Uncertainty principles compared for a linear-plus-quadratic potential in three dimensions

A particle in three dimensions has H = −∇² + V with V = 9r² + r/4 (ħ²/2m = 1). E₀ is its lowest energy. Find which inequalities for the kinetic energy T bound E₀, and how well.

Bounds are rounded outwards (lower ones down, upper ones up). Gaps and percentages come from the rounded numbers as printed.

The ground state has no node, so work among radial states. Here ∇²ψ = ψ″ + 2ψ′/r, with weight r².

The radial field r^q has divergence (q + 2)r^(q − 1), so Cauchy–Schwarz gives 4T⟨r^(2q)⟩ ≥ (q + 2)²⟨r^(q − 1)⟩². The power means ⟨r^k⟩^(1/k) grow with k.

Hardy, q = −1. T ≥ (1/4)⟨1/r²⟩, so H ≥ U = 9r² + r/4 + 1/(4r²), and
  r²(U − 77/25) = 9r⁴ + r³/4 − 77r²/25 + 1/4 = r(r − 2/5)²(9r + 149/20) + (36/25)(r − 5/12)² + r/125 ≥ 0
gives E₀ ≥ 77/25 = 3.08.

Coulomb, q = 0. With s = 1/⟨1/r⟩, T ≥ 1/s², while ⟨r²⟩ ≥ s² and ⟨r⟩ ≥ s. So ⟨H⟩ ≥ F = 9s² + s/4 + 1/s², and
  s²(F − 49/8) = 9s⁴ + s³/4 − 49s²/8 + 1 = s(s − 7/12)²(9s + 43/4) + (161/48)(s − 301/552)² + 1697/635904 ≥ 0
gives E₀ ≥ 49/8 = 6.125.

Intermediate, q = 1/2. With s = ⟨r⟩, ⟨1/√r⟩² ≥ 1/s and T ≥ 25/(16s²), while ⟨r²⟩ ≥ s² and ⟨r⟩ = s. So ⟨H⟩ ≥ F = 9s² + s/4 + 25/(16s²), and
  s²(F − 61/8) = 9s⁴ + s³/4 − 61s²/8 + 25/16 = (s − 5/8)²(9s² + 23s/2 + 23/48) + (529/192)(s − 65/92)² ≥ 0
gives E₀ ≥ 61/8 = 7.625.

Heisenberg, q = 1. With s = √⟨r²⟩, T ≥ 9/(4s²). But ⟨r⟩ ≤ s points the wrong way for r/4, so the minimum of 9s² + s/4 + 9/(4s²), about 9.176, is not shown to be a bound.

Upper bound. The mean energy of any trial state is at least E₀. The state ψ = e^(−a²r²/2) has ⟨rⁿ⁺²⟩/⟨rⁿ⟩ = (n + 3)/(2a²) and ⟨r⟩ = 2/(√π·a), and kinetic energy 3a²/2. So ⟨H⟩ = 3a²/2 + 27/(2a²) + 1/(2√π·a), which has a minimum near a = 1.74, and a = 7/4 gives E₀ ≤ 147/32 + 216/49 + 2/(7√π) < 9.1632.

So 7.6250 ≤ E₀ ≤ 9.1632, a gap of 17% of the zero-point energy. Numerically (uncertified) E₀ ≈ 9.16249. On the same scale the lower bounds 3.0800, 6.1250 and 7.6250 miss it by 66%, 33% and 17%, and the upper by 0.0077%.